Two protons and two neutrons in the 0f7/2 shell with a quadrupole force: bounds on the lowest I = 0, T = 0 level

Two protons and two neutrons occupy one j = 7/2 orbit, a finite basis of 16 states. In MeV,
H = −n₀ − 0.81 n₁ − 0.47 n₂ − 0.05 n₃ + 0.33 n₄ + 0.52 n₅ + 0.33 n₆ − 0.47 n₇,
where n_J counts the pairs of angular momentum J = 0, …, 7 (isospin 1 for even J, 0 for odd). The pair energies are those of a pure quadrupole–quadrupole attraction, rounded. Bound E, the lowest of the three levels with total spin I = 0 and isospin T = 0.

Bounds are rounded outwards (lower ones down, upper ones up), and the certificate's collected terms down. Gaps and percentages come from the printed numbers.

⟨H⟩ depends only on the mean n_J ≥ 0, so minimizing it under any conditions that every state obeys bounds E from below. There are 4·3/2 = 6 pairs, so E ≥ 6·(−1) = −6. Written as a sum over pairs, T² fixes Y = n₀ + n₂ + n₄ + n₆ at T(T + 1)/2 + 3·4·2/8 = 3. Likewise I² fixes X = 2 n₁ + 6 n₂ + 12 n₃ + 20 n₄ + 30 n₅ + 42 n₆ + 56 n₇ at I(I + 1) + 4·2·j(j + 1) = 126. These sum rules give −4.68, at n₀ = 3, n₁ = 7/9 and n₇ = 20/9.

The square of the rank-k multipole operator (k = 2, …, 7) can't be negative. Recoupled into pairs, it is G_k = 4 + 2 Σ R_k(J) n_J ≥ 0, with R_k(J) = −8(−1)^J{7/2 7/2 J; 7/2 7/2 k} (a 6j symbol). The isovector one (k ≥ 1) is G′_k = 12 + 2 (Σ_(J even) − 3 Σ_(J odd)) R_k(J) n_J ≥ 0. The SO(5) quasi-spin Casimir gives n₀ = [(4 − v)(18 − v)/4 + t(t + 1)]/8 at seniority v and reduced isospin t. State counting allows (v, t) = (0, 0) and (4, 0), with n₀ = 9/4 and 0, so n₀ ≤ 9/4.

Of these 14 inequalities the minimum violates four. Each step imposes the violated one that raises the bound most. Bounds come from the unrounded minima.
1. G₃ = 4 − (462 n₀ + 286 n₁ + 22 n₂ − 186 n₃ − 202 n₄ + 6 n₅ + 238 n₆ − 98 n₇)/231 is −2.02 there. Imposing G₃ ≥ 0 gives E ≥ −4.10, at n₀ ≈ 1.826, n₁ ≈ 0.9083, n₂ ≈ 1.174 and n₇ ≈ 2.092. In its place, n₀ ≤ 9/4 would give −4.31, G₅ (which was −2.0) would give −4.35 and G₇ (which was −0.79) would give −4.42.
Now all 14 hold. For a certificate, subtract the conditions with rounded multipliers, collect terms, and give all 6 pairs the lowest coefficient:
H ≥ H − 0.286 G₃ − 0.023 (Y − 3) + 0.00251 (X − 126)
≥ −1.392 − 0.451 n₀ − 0.451 n₁ − 0.451 n₂ − 0.251 n₃ + 0.107 n₄ + 0.602 n₅ + 0.707 n₆ − 0.451 n₇
≥ −1.392 − 6·0.451 ≥ −4.10.
Leaving out one group at a time, the linear program falls to −4.31 without the odd-rank G_k, and can spare seniority, the G′_k or the even-rank G_k.

Trial states in this sector bound E from above. The one of seniority 0, with n_J ≈ 2.25, 0.25, 0.14, 0.58, 0.25, 0.92, 0.36, 1.25, gives E ≤ −2.45. The best I = 0, T = 0 vector in 72 determinants (10 ms), with n_J ≈ 1.50, 0.83, 1.41, 0.16, 0.09, 0.01, 0.001, 2.00, gives E ≤ −3.74. (A state of greatest G₂ does as well, to two decimals.) The best vector's excess of 0.36 MeV over −4.10 comes from the certificate's terms (multiplier times value in the unrounded state), led by 0.286·0.883 for G₃ (70%), 0.558·0.0859 for n₄ (13%), 0.2·0.156 for n₃ (9%) and 1.053·0.0131 for n₅ (4%). The other 4% is rounding and smaller terms.

For O of the form a†a†a† (T1) or a†a†a (T2), the three-body terms of O†O + OO† ≥ 0 cancel, which leaves 37 matrix conditions on the n_J, of size ≤ 8. Step 1 violates nine, above all T2 at rank 1/2 and isospin 1/2. That one implies −79 n₀ − 71 n₁ + 23 n₂ + 157 n₃ + 145 n₄ + 11 n₅ − 50 n₆ + 68 n₇ ≥ 0, where step 1 has −39, and this cut alone gives −4.03. With all 37, a minimum (uncertified) has n_J ≈ 1.61, 0.83, 1.35, 0.16, 0.00, 0.00, 0.04, 2.01.
conditions | E ≥ | gap | time
sum rules | −4.68 | 25% | <1 ms
linear program | −4.10 | 9.4% | 1 ms
+ T1 | −4.10 | 9.4% | 30 ms
+ T2 | −3.86 | 3.1% | 40 ms
Gaps to the upper bound are shares of the 3.82 MeV of binding below 0.08, the mean energy of all T = 0 states. So −3.86 ≤ E ≤ −3.74 MeV, with the lower bound from the T2 row, whose own certificate isn't printed.

Nearby spins have these numbers of levels, two lower bounds and upper bound.
I | levels | linear program | + T1, T2 | E ≤
0 | 3 | −4.10 | −3.86 | −3.74
2 | 4 | −3.78 | −3.67 | −3.30
3 | 2 | −3.13 | −2.83 | −0.37
4 | 5 | −3.62 | −3.39 | −2.39
5 | 2 | −2.94 | −2.55 | −0.45
6 | 5 | −3.22 | −2.92 | −1.64
7 | 2 | −2.47 | −2.07 | −0.77
8 | 3 | −2.18 | −1.75 | −0.58
The lowest T = 0 level lies at or below −3.74. Run on all 11 possible spins, listed or not, the linear program leaves I = 0 or 2 for it, the least bound among the rest being −3.62 at I = 4. Adding T1 and T2 proves that I = 0, the least bound among the rest being −3.67 at I = 2.